The order of levels in a sextic potential in two dimensions

(a) A particle in two dimensions has H = −∇² + V with V = 4r⁶ − 9r⁴ − r²/2 (ħ²/2m = 1). Let E(n, ℓ) be the level with n radial nodes and angular momentum ℓ ≥ 0. Place E(1, 0) among the nodeless levels E(0, ℓ).
(b) As in (a), with V = 9r⁶ − 9r⁴ − r²/2.

Bounds are rounded outwards (lower ones down, upper ones up). Percentages come from the rounded numbers as printed.

(a) Sector ℓ = 0. Here ∇²ψ = ψ″ + ψ′/r, with weight r. Let ξ = P exp(−∫W dr) have one node. States that vanish at ξ's node form a subspace of codimension one, on which Barta's argument works on each side, so E(1, 0) ≥ inf U with U = Hξ/ξ = V + div W − W² + (2WP′ − ∇²P)/P and div W = W′ + W/r. W is chosen to cancel the pole, and primes mean d/dr. Take P = r² − 4/5 and W = 5r³/4 + r/4. Then
  2WP′ − ∇²P = 5r⁴ + r² − 4 = (5r² + 5)(r² − 4/5)
  V + div W − W² = 39r⁶/16 − 77r⁴/8 + 71r²/16 + 1/2
  U = 39r⁶/16 − 77r⁴/8 + 151r²/16 + 11/2
  U − 21/4 = 39r⁶/16 − 77r⁴/8 + 151r²/16 + 1/4 = (39/16)r²(r² − 2)² + (1/8)(r² − 5/4)² + 7/128 ≥ 0
so E(1, 0) ≥ 21/4 = 5.25.

Take φ = e^(−3r²/2) and the orthogonal χ = (r² − 1/3)φ. Matrix elements are taken as (g, Hh) = ∫(g′h′ + Vgh). Averaging over the normalized φ², ⟨rⁿ⁺²⟩/⟨rⁿ⟩ = (n + 2)/6, so ⟨r²⟩ = 1/3, ⟨r⁴⟩ = 2/9, ⟨r⁶⟩ = 2/9, ⟨r⁸⟩ = 8/27 and ⟨r¹⁰⟩ = 40/81. Then
  (φ, Hφ) = ⟨4r⁶ − 9r⁴ + 17r²/2⟩ = 8/9 − 2 + 17/6 = 31/18
  (φ, Hχ) = ⟨4r⁸ − 31r⁶/3 + 23r⁴/2 − 53r²/6⟩ = 32/27 − 62/27 + 23/9 − 53/18 = −3/2
  (χ, Hχ) = ⟨4r¹⁰ − 35r⁸/3 + 269r⁶/18 − 56r⁴/3 + 161r²/18⟩ = 160/81 − 280/81 + 269/81 − 112/27 + 161/54 = 109/162
  ‖χ‖² = ⟨r⁴ − 2r²/3 + 1/9⟩ = 2/9 − 2/9 + 1/9 = 1/9
The Ritz values solve (E − 31/18)(E − 109/18) = 81/4, so E(0, 0) ≤ 35/9 − √((13/6)² + 81/4) = 35/9 − √898/6 < −1.10 and E(1, 0) ≤ 35/9 + √((13/6)² + 81/4) = 35/9 + √898/6 < 8.89.

Sector ℓ = 2, where ψ = r²f(r) times a harmonic and the weight is r⁵. The state f = e^(−ar²/2) has ⟨rⁿ⁺²⟩/⟨rⁿ⟩ = (n + 6)/(2a), and kinetic energy 3a. So ⟨H⟩ = 3a + 240/a³ − 108/a² − 3/(2a), which has a minimum near a = 2.63, and a = 5/2 gives E(0, 2) ≤ 15/2 + 384/25 − 432/25 − 3/5 = 249/50 = 4.98.

Sector ℓ = 4, where ψ = r⁴f(r) times a harmonic and the weight is r⁹. Here H ≥ inf U with U = V + div W − W² and div W = W′ + 9W/r. For W = 3r³/2 + 5/(12r),
  div W = 18r² + 10/(3r²) and W² = 9r⁶/4 + 5r²/4 + 25/(144r²)
  U = 7r⁶/4 − 9r⁴ + 65r²/4 + 455/(144r²)
  r²(U − 12) = 7r⁸/4 − 9r⁶ + 65r⁴/4 − 12r² + 455/144 = (7/4)(r⁴ − 18r²/7 + 4/3)² + r⁴/84 + 7/144 ≥ 0
so E(0, 4) ≥ 12.

So E(0, 2) < E(1, 0) < E(0, 4), with 5.25 ≤ E(1, 0) ≤ 8.89, a width of 43% of its numerical height above E(0, 0). These bounds don't place E(0, 3). Numerically (uncertified), E(1, 0) ≈ 6.662, E(0, 0) ≈ −1.786, E(0, 2) ≈ 2.984, E(0, 3) ≈ 7.197 and E(0, 4) ≈ 12.364.

(b) Sector ℓ = 0. Here ∇²ψ = ψ″ + ψ′/r, with weight r. Take P = r² − 2/5 and W = 5r³/3 + 11r/6. Then
  2WP′ − ∇²P = 20r⁴/3 + 22r²/3 − 4 = (20r²/3 + 10)(r² − 2/5)
  V + div W − W² = 56r⁶/9 − 136r⁴/9 + 101r²/36 + 11/3
  U = 56r⁶/9 − 136r⁴/9 + 341r²/36 + 41/3
  U − 41/3 = 56r⁶/9 − 136r⁴/9 + 341r²/36 = (56/9)r²(r² − 17/14)² + 25r²/84 ≥ 0
so E(1, 0) ≥ 41/3 > 13.66.

Take φ = e^(−2r²) and the orthogonal χ = (r² − 1/4)φ. Averaging over the normalized φ², ⟨rⁿ⁺²⟩/⟨rⁿ⟩ = (n + 2)/8, so ⟨r²⟩ = 1/4, ⟨r⁴⟩ = 1/8, ⟨r⁶⟩ = 3/32, ⟨r⁸⟩ = 3/32 and ⟨r¹⁰⟩ = 15/128. Then
  (φ, Hφ) = ⟨9r⁶ − 9r⁴ + 31r²/2⟩ = 27/32 − 9/8 + 31/8 = 115/32
  (φ, Hχ) = ⟨9r⁸ − 45r⁶/4 + 71r⁴/4 − 95r²/8⟩ = 27/32 − 135/128 + 71/32 − 95/32 = −123/128
  (χ, Hχ) = ⟨9r¹⁰ − 27r⁸/2 + 329r⁶/16 − 389r⁴/16 + 287r²/32⟩ = 135/128 − 81/64 + 987/512 − 389/128 + 287/128 = 471/512
  ‖χ‖² = ⟨r⁴ − r²/2 + 1/16⟩ = 1/8 − 1/8 + 1/16 = 1/16
The Ritz values solve (E − 115/32)(E − 471/32) = 15129/1024, so E(0, 0) ≤ 293/32 − √((89/16)² + 15129/1024) < 2.40 and E(1, 0) ≤ 293/32 + √((89/16)² + 15129/1024) < 15.92.

Sector ℓ = 2, where ψ = r²f(r) times a harmonic and the weight is r⁵. The state f = e^(−ar²/2) has ⟨rⁿ⁺²⟩/⟨rⁿ⟩ = (n + 6)/(2a), and kinetic energy 3a. So ⟨H⟩ = 3a + 540/a³ − 108/a² − 3/(2a), which has a minimum near a = 3.96, and a = 4 gives E(0, 2) ≤ 12 + 135/16 − 27/4 − 3/8 = 213/16 < 13.32.

Sector ℓ = 4, where ψ = r⁴f(r) times a harmonic and the weight is r⁹. Here H ≥ inf U with U = V + div W − W² and div W = W′ + 9W/r. For W = 4r,
  div W = 40 and W² = 16r²
  U = 9r⁶ − 9r⁴ − 33r²/2 + 40
  U − 91/4 = 9r⁶ − 9r⁴ − 33r²/2 + 69/4 = 9r²(r² − 7/6)² + 12(r² − 115/96)² + 23/768 ≥ 0
so E(0, 4) ≥ 91/4 = 22.75.

So E(0, 2) < E(1, 0) < E(0, 4), with 13.66 ≤ E(1, 0) ≤ 15.92, a width of 18% of its numerical height above E(0, 0). These bounds don't place E(0, 3). Numerically (uncertified), E(1, 0) ≈ 14.702, E(0, 0) ≈ 2.228, E(0, 2) ≈ 12.329, E(0, 3) ≈ 19.406 and E(0, 4) ≈ 27.590.